Building Bazley's bound for ¹A₁′, ³E′ and ¹E′ in Be₄¹⁴⁺ (centred triangle, R = 0.8 bohr)

Two electrons move in the continuum around fixed nuclei: Be(2), Be(3) and Be(4) form an equilateral triangle, at a distance R from Be(1) at its centre, where R = 0.8. In atomic units Ĥ = h₁ + h₂ + 1/r₁₂, with h = −∇²/2 − 4/r_Be(1) − 4/r_Be(2) − 4/r_Be(3) − 4/r_Be(4). Energies omit the nuclear repulsion, 3·16/0.8 + 3·16/1.3856 ≈ 94.64. The point group is D3h, with Be(1) at (0, 0, 0), Be(2) at (0.80, 0, 0), Be(3) at (−0.40, 0.69, 0) and Be(4) at (−0.40, −0.69, 0). In each of the sectors ¹A₁′ (totally symmetric), ³E′ (transforming like x) and ¹E′, the levels are E₀ ≤ E₁ ≤ …, with each multiplet counted once. Which configurations carry the lower bound on E₀?

Bounds are rounded outwards (lower ones down, upper ones up). Gaps and percentages come from the printed numbers.

The states of h below −9.1 are counted by the eigenvalues above 1 of its Birman–Schwinger kernel. Expanding that in 1540 Sturmians, with a bound on the rest, shows that eigenvalue number 13 is at most 0.971, so there are only 12: 3×a₁′ + 3×e′ + a₂″ + e″. Gaussian orbitals |i⟩ approximate those, and a₂″ + a₁′ + 2×e′ + e″ more, marked °, allow for correlation. Bounds on their residuals prove h ≥ Σ eᵢ|i⟩⟨i| − 9.1(1 − P), where P projects on all 20. These are the main ones used below, with their radius about the centre of charge, their mean inverse distance from each kind of centre (which shows where they sit) and their e:

orbital | √⟨r²⟩ | ⟨1/r_Be(1)⟩ | ⟨1/r_Be(2)⟩ | e
1a₁′ | 0.465 | 3.76 | 1.34 | −23.284
1e′ | 0.816 | 1.40 | 1.87 | −18.854
2a₁′ | 0.828 | 2.13 | 1.82 | −17.095
2e′ | 0.88 | 1.42 | 1.21 | −12.352
3a₁′ | 1.0 | 1.31 | 1.01 | −10.642
3e′ | 1.3 | 1.14 | 0.96 | −9.443
4a₁′° | 0.89 | 3.35 | 1.29 | −7.410
4e′° | 1.1 | 1.54 | 1.56 | −6.867
5e′° | 1.1 | 1.22 | 1.14 | −6.033

Without repulsion a configuration has its bare energy, the sum of its e. A state with an electron outside P is only known to lie above −23.284 − 9.1 = −32.384, a ceiling on every bound from these orbitals. Bazley's projection restores part of the repulsion: by Cauchy–Schwarz, 1/r₁₂ is at least the operator that is (Q r₁₂ Q)⁻¹ on a set Q of configurations and 0 elsewhere, so that replacement lowers every level. A bound is set either by an eigenvalue of the matrix inside Q or by something left outside. Q starts from the lowest configuration. Each later step adds the lowest one outside if that holds the bound down, and otherwise the one that gains most at that step. The first few give a certificate: with their bare energies D on a diagonal and a rounded matrix M ≥ Q r₁₂ Q, completing squares in D + M⁻¹ − x leaves as many negative ones as there are eigenvalues below x. That is done with the exact M⁻¹ and shown rounded, without terms under 0.0005, and rounding M and x can leave it a little below the table's row for the same configurations. The conclusions use each table's last row, and not these short certificates.

¹A₁′ has 4·5/2 (a₁′⊗a₁′) + 5·6/2 (e′⊗e′) + 2·3/2 (a₂″⊗a₂″) + 2·3/2 (e″⊗e″) = 31 configurations. From above, 256 correlated Gaussians give −44.3997, which leaves 2.1683 to recover from bare (1a₁′)².

added to Q | its bare energy | bound set by | E₀ ≥ | recovered
(1a₁′)² | −23.284 − 23.284 = −46.568 | Q's matrix | −44.871 | 78.3%
1a₁′ 2a₁′ | −23.284 − 17.095 = −40.379 | Q's matrix | −44.743 | 84.2%
1a₁′ 4a₁′° | −23.284 − 7.410 = −30.694 | Q's matrix | −44.721 | 85.2%
1a₁′ 3a₁′ | −23.284 − 10.642 = −33.926 | Q's matrix | −44.690 | 86.6%
(1e′)² | −18.854 − 18.854 = −37.708 | Q's matrix | −44.673 | 87.4%
(2a₁′)² | −17.095 − 17.095 = −34.190 | Q's matrix | −44.647 | 88.6%
2a₁′ 4a₁′° | −17.095 − 7.410 = −24.505 | Q's matrix | −44.639 | 89.0%
all 31 |  | Q's matrix | −44.569 | 92.2%

For the first three, with x = −44.725:

rows of M | rows of M⁻¹, to four decimals | diagonal of D + M⁻¹ − x
0.590  −0.210  −0.047 | 1.8911  0.5081  0.1925 | 0.0481
−0.210  0.840  −0.154 | 0.5081  1.3670  0.2700 | 5.7130
−0.047  −0.154  0.868 | 0.1925  0.2700  1.2104 | 15.2414

The quadratic form is about 15.241(v₃ + 0.013v₁ + 0.018v₂)² + 5.708(v₂ + 0.088v₁)² + 0.0010v₁². Outside Q nothing is below (1e′)² at −37.708, so E₀ ≥ −44.725, against the table's −44.721.

³E′ has 4·5 (a₁′⊗e′) + 5·4/2 (e′⊗e′) + 2·2 (a₂″⊗e″) + 2·1/2 (e″⊗e″) = 35 configurations. From above, 256 correlated Gaussians give −40.9750, which leaves 1.1630 to recover from bare 1a₁′ 1e′.

added to Q | its bare energy | bound set by | E₀ ≥ | recovered
1a₁′ 1e′ | −23.284 − 18.854 = −42.138 | Q's matrix | −41.099 | 89.3%
1e′ 2a₁′ | −18.854 − 17.095 = −35.949 | Q's matrix | −41.064 | 92.3%
1a₁′ 3e′ | −23.284 − 9.443 = −32.727 | Q's matrix | −41.050 | 93.6%
1e′ 2e′ | −18.854 − 12.352 = −31.206 | Q's matrix | −41.040 | 94.4%
2a₁′ 3e′ | −17.095 − 9.443 = −26.538 | Q's matrix | −41.034 | 94.9%
1a₁′ 5e′° | −23.284 − 6.033 = −29.317 | Q's matrix | −41.030 | 95.3%
2a₁′ 2e′ | −17.095 − 12.352 = −29.447 | Q's matrix | −41.027 | 95.5%
all 35 |  | Q's matrix | −41.006 | 97.3%

For the first three, with x = −41.052:

rows of M | rows of M⁻¹, to four decimals | diagonal of D + M⁻¹ − x
0.963  −0.214  −0.134 | 1.0941  0.1809  0.1113 | 0.0081
−0.214  1.273  0.035 | 0.1809  0.8160  −0.0034 | 5.9190
−0.134  0.035  1.260 | 0.1113  −0.0034  0.8056 | 9.1306

The quadratic form is about 9.131(v₃ + 0.012v₁)² + 5.919(v₂ + 0.031v₁)² + 0.0012v₁². Outside Q nothing is below 1a₁′ 2e′ at −35.636, so E₀ ≥ −41.052, against the table's −41.050.

¹E′ has 4·5 (a₁′⊗e′) + 5·6/2 (e′⊗e′) + 2·2 (a₂″⊗e″) + 2·3/2 (e″⊗e″) = 42 configurations. From above, 256 correlated Gaussians give −40.6402, which leaves 1.4978 to recover from bare 1a₁′ 1e′.

added to Q | its bare energy | bound set by | E₀ ≥ | recovered
1a₁′ 1e′ | −23.284 − 18.854 = −42.138 | Q's matrix | −40.885 | 83.7%
(1e′)² | −18.854 − 18.854 = −37.708 | Q's matrix | −40.842 | 86.5%
1a₁′ 3e′ | −23.284 − 9.443 = −32.727 | Q's matrix | −40.804 | 89.1%
1a₁′ 2e′ | −23.284 − 12.352 = −35.636 | Q's matrix | −40.789 | 90.1%
1a₁′ 4e′° | −23.284 − 6.867 = −30.151 | Q's matrix | −40.777 | 90.9%
1e′ 2a₁′ | −18.854 − 17.095 = −35.949 | Q's matrix | −40.768 | 91.5%
1e′ 3a₁′ | −18.854 − 10.642 = −29.496 | Q's matrix | −40.763 | 91.8%
all 42 |  | Q's matrix | −40.731 | 93.9%

For the first three, with x = −40.806:

rows of M | rows of M⁻¹, to four decimals | diagonal of D + M⁻¹ − x
0.799  −0.192  −0.173 | 1.3513  0.2464  0.1871 | 0.0193
−0.192  1.050  0.004 | 0.2464  0.9973  0.0311 | 4.0953
−0.173  0.004  1.244 | 0.1871  0.0311  0.8298 | 8.9088

The quadratic form is about 8.909(v₃ + 0.021v₁ + 0.003v₂)² + 4.095(v₂ + 0.060v₁)² + 0.0006v₁². Outside Q nothing is below 1e′ 2a₁′ at −35.949, so E₀ ≥ −40.806, against the table's −40.804.

Taking out of the full Q every configuration with an orbital of one symmetry lowers the bounds by:

orbitals | ¹A₁′ | ³E′ | ¹E′
a₁′ | 1.999 (to bare (1a₁′)²) | 1.132 (to bare 1a₁′ 1e′) | 1.407 (to bare 1a₁′ 1e′)
e′ | 0.069 | 1.132 (to bare 1a₁′ 1e′) | 1.407 (to bare 1a₁′ 1e′)
a₂″ | 0.023 | 0.003 | 0.010
e″ | 0.003 | 0.003 | 0.011

The full bounds took 7.9 s. In the vector that attains each (uncertified), the slack comes from the projected repulsion and from replacing h by e. Those two parts reach from the unrounded bound up to that vector's own true energy, and so need not add up to the gap to the Gaussians' upper bound. That gap is also given relative to the ionization energy (the ion's ground energy, from a separate trial function, less this level's upper bound: −23.281 + 44.399 = 21.118 for ¹A₁′, −23.281 + 40.975 = 17.694 for ³E′, −23.281 + 40.640 = 17.359 for ¹E′).

sector | leading weights | true − projected repulsion | ⟨h₁ + h₂⟩ − bare | gap
¹A₁′ | (1a₁′)² 0.988, 1a₁′ 2a₁′ 0.0096, (1e′)² 0.00088 | 2.1001 − 1.9155 = 0.1846 | 0.0061 | 0.1693 (0.80%)
³E′ | 1a₁′ 1e′ 0.998, 1e′ 2a₁′ 0.0013, 1a₁′ 3e′ 0.00022 | 1.1446 − 1.1185 = 0.0261 | 0.0056 | 0.0310 (0.18%)
¹E′ | 1a₁′ 1e′ 0.992, (1e′)² 0.0053, 1a₁′ 2e′ 0.00074 | 1.4629 − 1.3650 = 0.0979 | 0.0059 | 0.0908 (0.52%)